Quantum bond vibrations in a C₁₂H₁₀²⁻ skeleton with two five-membered rings

In a Su–Schrieffer–Heeger model without Coulomb terms, 14 π electrons in all, each of spin ½, move on 12 carbon atoms, bonded along 1–2–3–4–5–6–7–3, 4–8–9–10–11–12–8. The one-electron matrix h has −t on each of the 13 bonds, and each t is the coordinate of its own untruncated oscillator, with the potential (t − 1)²/κ and the quantum ω. In units of an unstrained bond's hopping, κ = 0.5 and ω = 0.2. Enclose the ground energy E, counted from the free oscillators' zero-point energy.

Bounds are rounded outwards (lower ones down, upper ones up), and both terms of a bond's energy are rounded so as to lower it. The tables' gaps come from the printed numbers.

At t = 1, det(x + h) = (x − 1)(x² + x − 1)(x⁹ − 11x⁷ − x⁶ + 39x⁵ + 5x⁴ − 49x³ − 3x² + 16x − 3). The occupied Hückel levels are −2.366, −1.938, −1.277, −1.000, −0.618, −0.450, −0.235, which before rounding give −15.769. A Lewis structure that doubles 1–2, 3–7, 4–8, 5–6, 9–10, at t = 1.5, gives E ≤ −5·2.5 = −12.5.

At any geometry the electrons' energy is at least −tr|X| + 2μ, with X = h − μ, and tr|X| ≤ tr(A + XA⁻¹X)/2 for every matrix A > 0. That is quadratic in the t's, so H lies above a set of softened harmonic oscillators. For μ = 0 and a diagonal A, each atom adds −A/2. A bond gains −ct², with c the mean of 1/A on its two atoms, and its ground energy is −c/(1 − κc) + (ω/2)(√(1 − κc) − 1).
A = 2, as in McClelland's bound, gives E ≥ −12·1 − 13(0.6667 + 0.0134) = −20.8413. Better, take A = 1.4 on the one atom with one bond, 1.9 on the eight atoms with two bonds and 2.3 on the three atoms with three bonds:
one bond of type 1–2: c = 165/266, 1 − κc = 367/532, energy −0.8992 − 0.017
five bonds of type 2–2: c = 10/19, 1 − κc = 14/19, energy −0.7143 − 0.0142
five bonds of type 2–3: c = 210/437, 1 − κc = 332/437, energy −0.6326 − 0.0129
two bonds of type 3–3: c = 10/23, 1 − κc = 18/23, energy −0.5556 − 0.0116
So E ≥ −(1·1.4 + 8·1.9 + 3·2.3)/2 − 1·0.9162 − 5·0.7285 − 5·0.6455 − 2·0.5672 = −20.6706.

From above, relaxing the bonds to t = 1 + κp, with p the bond order, moves the levels to −3.03, −2.55, −1.72, −1.27, −0.82, −0.63, −0.36, at an elastic cost of 2.503. From the unrounded levels, that determinant gives E ≤ −18.261, and mixing in states with one phonon and one electron–hole pair gives E ≤ −18.317 (20 ms). The unrounded levels' HOMO–LUMO gap goes from 1.108 to 1.617. The tables give upper minus lower bound relative to the upper bound's gain over Hückel, here 2.548. The choice A = |X|, with μ at the Fermi level, makes the inequality exact at one geometry. At the relaxed one its diagonal is 1.38, 1.79, 2.04, 2.01, 1.75, 1.79, 1.74, 2.06, 1.76, 1.80, 1.80, 1.76. The first two rows are worked above, and each later bound is a separate certificate with a full matrix A.
A | E ≥ | gap
a number | −20.8413 | 99%
by number of bonds | −20.6706 | 92%
|X| with every t ≈ 1.30 | −18.561 | 9.6%
|X| at the relaxed geometry | −18.499 | 7.1%
optimized (20 ms) | −18.495 | 7.0%

At the relaxed geometry the comparison potential touches the true one and is convex, so for classical nuclei that geometry is the global minimum (to 10⁻⁶ in energy). The optimized A leaves frequencies of 0.75, 0.78, 0.79, 0.80, 0.81, 0.81, 0.81, 0.84, 0.84, 0.85, 0.86, 0.87, 0.88 times ω. Against the determinant it loses 0.234, 1.1% of that in the potential's minimum and 98.9% in zero-point energy, while the phonon admixture gains 0.056. Uncertified:
bonds | Hückel p | relaxed t | mean t in the lower bound
1–2 | 0.89 | 1.46 | 1.45
2–3 | 0.44 | 1.19 | 1.20
3–4 | 0.55 | 1.28 | 1.27
3–7 | 0.58 | 1.30 | 1.29
4–5 | 0.63 | 1.32 | 1.31
4–8 | 0.37 | 1.16 | 1.17
5–6 | 0.63 | 1.31 | 1.31
6–7 | 0.67 | 1.33 | 1.33
8–9, 8–12 | 0.60 | 1.31 | 1.30
9–10, 11–12 | 0.65 | 1.33 | 1.32
10–11 | 0.64 | 1.32 | 1.32

one change | range of relaxed t | E ≥, relaxed A | E ≥, optimized A | E ≤ | gap
ω = 0.03 | as above | −18.297 | −18.297 | −18.270 | 1.1%
ω = 0.3 | as above | −18.618 | −18.609 | −18.342 | 10%
ω = 0.5 | as above | −18.855 | −18.835 | −18.387 | 17%
ω = 1 | as above | −19.449 | −19.381 | −18.478 | 33%
κ = 0.1 | 1.04 to 1.09 | −16.322 | −16.321 | −16.279 | 8.2%
κ = 0.2 | 1.07 to 1.18 | −16.870 | −16.869 | −16.789 | 7.8%
κ = 0.3 | 1.10 to 1.27 | −17.416 | −17.413 | −17.299 | 7.5%
κ = 1.2 | 1.34 to 2.13 | −22.244 | −22.233 | −21.884 | 5.7%
κ = 1.5 | 1.40 to 2.42 | −23.836 | −23.822 | −23.415 | 5.3%